Casimir bounds for spins 1/2 on a polyhedron of 8 triangles and 8 quadrilaterals

All 14 sites have spin s = 1/2. H = Σ J Sᵢ·Sⱼ over 28 bonds:
J = 2 on 1–4, 1–5, 2–3, 2–10, 3–10, 4–5, 7–8, 7–9, 8–9, 12–13, 12–14, 13–14
J = 1 on 1–2, 1–6, 2–7, 3–4, 3–11, 4–12, 5–6, 5–13, 6–7, 6–8, 8–13, 9–10, 9–14, 10–11, 11–12, 11–14
Bound E₀, the lowest of its 16,384 energies, by splitting H into solvable pieces.

Bounds are rounded outwards (lower ones down, upper ones up). Gaps, the slack and its shares come from the printed numbers.

If H is a sum of pieces, E₀ is at least the sum of their lowest eigenvalues. S(A) sums the spins on the sites A, so S(A)² = Σ s(s+1) + 2Σ Sᵢ·Sⱼ. Two such spins of sizes a and b, coupled to c (written a ⊗ b → c), have S(A)·S(B) = [c(c+1) − a(a+1) − b(b+1)]/2. Images are under the 8 symmetries generated by (1 3)(2 4)(5 10)(6 11)(7 12)(8 14)(9 13) and (1 5)(2 13)(3 12)(7 8)(10 14).

Minimizing each bond, E₀ ≥ −16×(1/2)×(1/2 + 1) − 12×2×(1/2)×(1/2 + 1) = −30. That would need S₁·S(2,4,5,6) = −4×0.75 = −3, below its minimum −1.5.

A star is a site with some of its neighbours. A linear program shares the couplings among stars:
  S₁·S(2,4,5,6) ≥ −(1/2)×(2 + 1) = −1.5 [8 images]
  S₂·S(3,10) ≥ −(1/2)×(1 + 1) = −1; likewise S₄·S(1,5), S₉·S(7,8) and S₁₃·S(12,14)
Pairs in several pieces get their full J: 2×1 = 2 on 1–4, 1–5 (and pairs equivalent by symmetry). So E₀ ≥ −8×1.5 − 4×1 = −16. No weights do better: ⟨Sᵢ·Sⱼ⟩ = −0.25 on 1–2, 1–6; −0.5 on 1–4, 1–5 (and images) obeys all such inequalities at this energy. But it makes S(1,4,5)² = 2.25 + 2×(−3×0.5) = −0.75, below its minimum 0.75.

Adding triangles:
  S₂·S(1,3,7,10) ≥ −(1/2)×(2 + 1) = −1.5; likewise S₄·S(1,3,5,12), S₉·S(7,8,10,14) and S₁₃·S(5,8,12,14)
  0.5 S(1,4,5)² ≥ 0.5×(1/2)×(3/2) = 0.375; likewise S(2,3,10)², S(7,8,9)² and S(12,13,14)²
  0.5 S(1,5,6)² ≥ 0.5×(1/2)×(3/2) = 0.375; likewise S(3,10,11)², S(6,7,8)² and S(11,12,14)²
Pairs in several pieces get their full J: 2×1 = 2 on 1–4, 1–5 (and pairs equivalent by symmetry). Subtract the squares' s(s+1) terms, 12×0.75 = 9. So E₀ ≥ −4×1.5 + 4×0.375 + 4×0.375 − 9 = −12. Bicliques such as S(1,3)·S(2,4) gain nothing.

S(A)², S(B)² and S(A)·S(B) commute, so mixed pieces are solvable too, bonded or not:
  −(1/36) S(1,5)·S(2,3,7,8) + (1/144) S(1,5)² + (1/144) S(2,3,7,8)² is least at 1 ⊗ 2 → 3: −(1/36)×2 + (1/144)×2 + (1/144)×6 = 0 [8 images]
  −(1/72) S(1,5)·S(2,3,10) + (1/288) S(1,5)² + (31/288) S(2,3,10)² is least at 1 ⊗ 1/2 → 3/2: −(1/72)×(1/2) + (1/288)×2 + (31/288)×(3/4) = 31/384 [8 images]
  (1/36) S(1,5)·S(2,4,6) + (5/144) S(1,5)² is least at 1 ⊗ 3/2 → 1/2: (1/36)×(−5/2) + (5/144)×2 = 0 [8 images]
  S₂·S(1,3,7,10) + (1/8) S(1,3,7,10)² is least at 1/2 ⊗ 2 → 3/2: (−3/2) + (1/8)×6 = −3/4 [4 images]
  (4/9) S₆·S(1,5,7,8) + (1/18) S(1,5,7,8)² is least at 1/2 ⊗ 2 → 3/2: (4/9)×(−3/2) + (1/18)×6 = −1/3 [2 images]
  (1/2) S(1,5)·S(4,6) + (1/2) S(1,5)² is least at 1 ⊗ 1 → 0: (1/2)×(−2) + (1/2)×2 = 0 [4 images]
  −(5/12) S₁·S₃ ≥ −(5/12)×(1/2)×(1/2) = −5/48; likewise S₅·S₁₂, S₇·S₁₀ and S₈·S₁₄
  −(1/4) S₁·S₇ ≥ −(1/4)×(1/2)×(1/2) = −1/16; likewise S₃·S₁₂, S₅·S₈ and S₁₀·S₁₄
  −(5/24) S₁·S₁₀ ≥ −(5/24)×(1/2)×(1/2) = −5/96; likewise S₁·S₁₂, S₃·S₅, S₃·S₇, S₅·S₁₄, S₇·S₁₄, S₈·S₁₀ and S₈·S₁₂
Pairs in several pieces get their full J: 1 + 1/36 + 1/72 − 1/72 − 1/36 = 1 on 1–2; 2×1/4 − 2×1/72 − 2×1/36 − 5/12 = 0 on 1–3; 1 + 1/2 + 2×31/144 + 2×1/36 + 1/72 = 2 on 1–4; 1 + 1/4 + 2×31/144 + 1/9 + 2×5/72 + 4×1/72 + 2×1/144 = 2 on 1–5; 1/2 + 4/9 + 2×1/36 = 1 on 1–6; 1/4 + 1/9 − 4×1/36 − 1/4 = 0 on 1–7; 1/9 − 4×1/36 = 0 on 1–8; 1/4 + 1/72 − 2×1/72 − 1/36 − 5/24 = 0 on 1–10; 1/36 + 1/72 − 1/72 − 1/36 = 0 on 1–13; 2×1/72 − 2×1/72 = 0 on 1–14 (and pairs equivalent by symmetry). Subtract the squares' s(s+1) terms, (359/36)×(3/4) = 359/48. So E₀ ≥ 8×31/384 − 4×3/4 − 2×1/3 − 4×5/48 − 4×1/16 − 8×5/96 − 359/48 = −139/12.

Any state's mean energy bounds E₀ from above. A collinear state with 2, 4, 6, 9, 11, 13 down frustrates 1–5, 3–10, 7–8, 12–14 and gives −8×0.5 − 16×0.25 + 4×0.5 = −6. In a coupled state Sᵢ acts as gᵢS(A) (projection theorem), with g = 1 at first. Joining A to B adds the energy K times the product S(A)·S(B), where K = Σ J gᵢgⱼ over the bonds between them:
  Align S(1,3) to 1: g = 1/2.
  Align S(4,6) to 1: g = 1/2.
  Align S(9,11) to 1: g = 1/2.
  S₁₂ with S₁₃, 1/2 ⊗ 1/2 → 0: product (0 − 0.75 − 0.75)/2 = −0.75, K = 2, energy −1.5.
  S(9,11) with S₁₄, 1 ⊗ 1/2 → 1/2: product (0.75 − 2 − 0.75)/2 = −1, K = 2×1×(1/2) = 1, energy −1; g scales by (2 − 1)/0.75 = 4/3 and −1/3.
  S₂ with S(9,11,14), 1/2 ⊗ 1/2 → 1: product (2 − 0.75 − 0.75)/2 = 0.25, K = 0, energy 0; g scales by 1/2 and 1/2.
  S(4,6) with S₅, 1 ⊗ 1/2 → 1/2: product (0.75 − 2 − 0.75)/2 = −1, K = 2×(1/2) + 1×(1/2) = 1.5, energy −1.5; g scales by (2 − 1)/0.75 = 4/3 and −1/3.
  S₇ with S₈, 1/2 ⊗ 1/2 → 0: product (0 − 0.75 − 0.75)/2 = −0.75, K = 2, energy −1.5.
  S(2,9,11,14) with S₁₀, 1 ⊗ 1/2 → 1/2: product (0.75 − 2 − 0.75)/2 = −1, K = 2×(1/2) + 2×1×(1/3) = 5/3, energy −5/3; g scales by (2 − 1)/0.75 = 4/3 and −1/3.
  S(1,3) with S(4,5,6), 1 ⊗ 1/2 → 1/2: product (0.75 − 2 − 0.75)/2 = −1, K = 2×(1/2)×(2/3) + 2×(−1/3)×(1/2) + 2×1×(1/2)×(2/3) = 1, energy −1; g scales by (2 − 1)/0.75 = 4/3 and −1/3.
  S(1,3,4,5,6) with S(2,9,10,11,14), 1/2 ⊗ 1/2 → 0: product (0 − 0.75 − 0.75)/2 = −0.75, K = 1×(2/3)×(2/3) + 2×(2/3)×(2/3) + 2×(−1/3)×(2/3) + 1×(4/9)×(2/3) = 32/27, energy −8/9.
So E₀ ≤ −3×1.5 − 2×1 − 5/3 − 8/9 = −163/18, with S = 0.

method | certified E₀ | relative gap to −9.9380
28 bonds | ≥ −30.0000 | 202%
+ 154 stars | ≥ −16.0000 | 61%
+ 8 triangles | ≥ −12.0000 | 21%
+ 12 bicliques | ≥ −12.0000 | 21%
50 pieces as above | ≥ −11.5834 | 17%
best mixed pieces found on pairs, ≤ 6 connected sites, stars or bicliques (0.2 s) | ≥ −11.5324 | 16%
SDP, ⟨O†O⟩ ≥ 0 for O linear in the spins (17 moments, <0.1 s) | ≥ −18.2106 | 83%
SDP, O quadratic (431 moments, 0.5 s) | ≥ −10.4434 | 5.1%
collinear | ≤ −6.0000 | 40%
coupled | ≤ −9.0555 | 8.9%
diagonalization (blocks ≤ 1001, 0.8 s) | −9.9381 to −9.9380 | 0

Uncertified ⟨Sᵢ·Sⱼ⟩, averaged over images, in the ground state (coupled state in brackets): −0.263 (−0.188) on 1–2, −0.431 (−0.302) on 1–4, 0.229 (−0.104) on 1–5, −0.345 (−0.236) on 1–6. The last split's slack, −9.938 + 11.5834 = 1.6454, divides among its pieces by how far their means in that state (from unrounded correlations) exceed their minima:
piece | mean | minimum | share with images
0.5 S(1,5)·S(4,6) + 0.5 S(1,5)² | 0.202 | 0 | 49%
−(1/72) S(1,5)·S(2,3,10) + (1/288) S(1,5)² + (31/288) S(2,3,10)² | 0.108 | 31/384 | 13%
S₂·S(1,3,7,10) + 0.125 S(1,3,7,10)² | −0.715 | −0.75 | 9%
−(5/24) S₁·S₁₀ | −0.037 | −5/96 | 7%
(1/36) S(1,5)·S(2,4,6) + (5/144) S(1,5)² | 0.014 | 0 | 7%
−(1/36) S(1,5)·S(2,3,7,8) + (1/144) S(1,5)² + (1/144) S(2,3,7,8)² | 0.011 | 0 | 5%
−(5/12) S₁·S₃ | −0.088 | −5/48 | 4%
−0.25 S₁·S₇ | −0.047 | −0.0625 | 4%
(4/9) S₆·S(1,5,7,8) + (1/18) S(1,5,7,8)² | −0.316 | −1/3 | 2%

Diagonalization finds S = 1 for the ground state, not the coupled state's 0. It puts other total spins, led by 0, above −9.8853, so at least 0.0527 higher.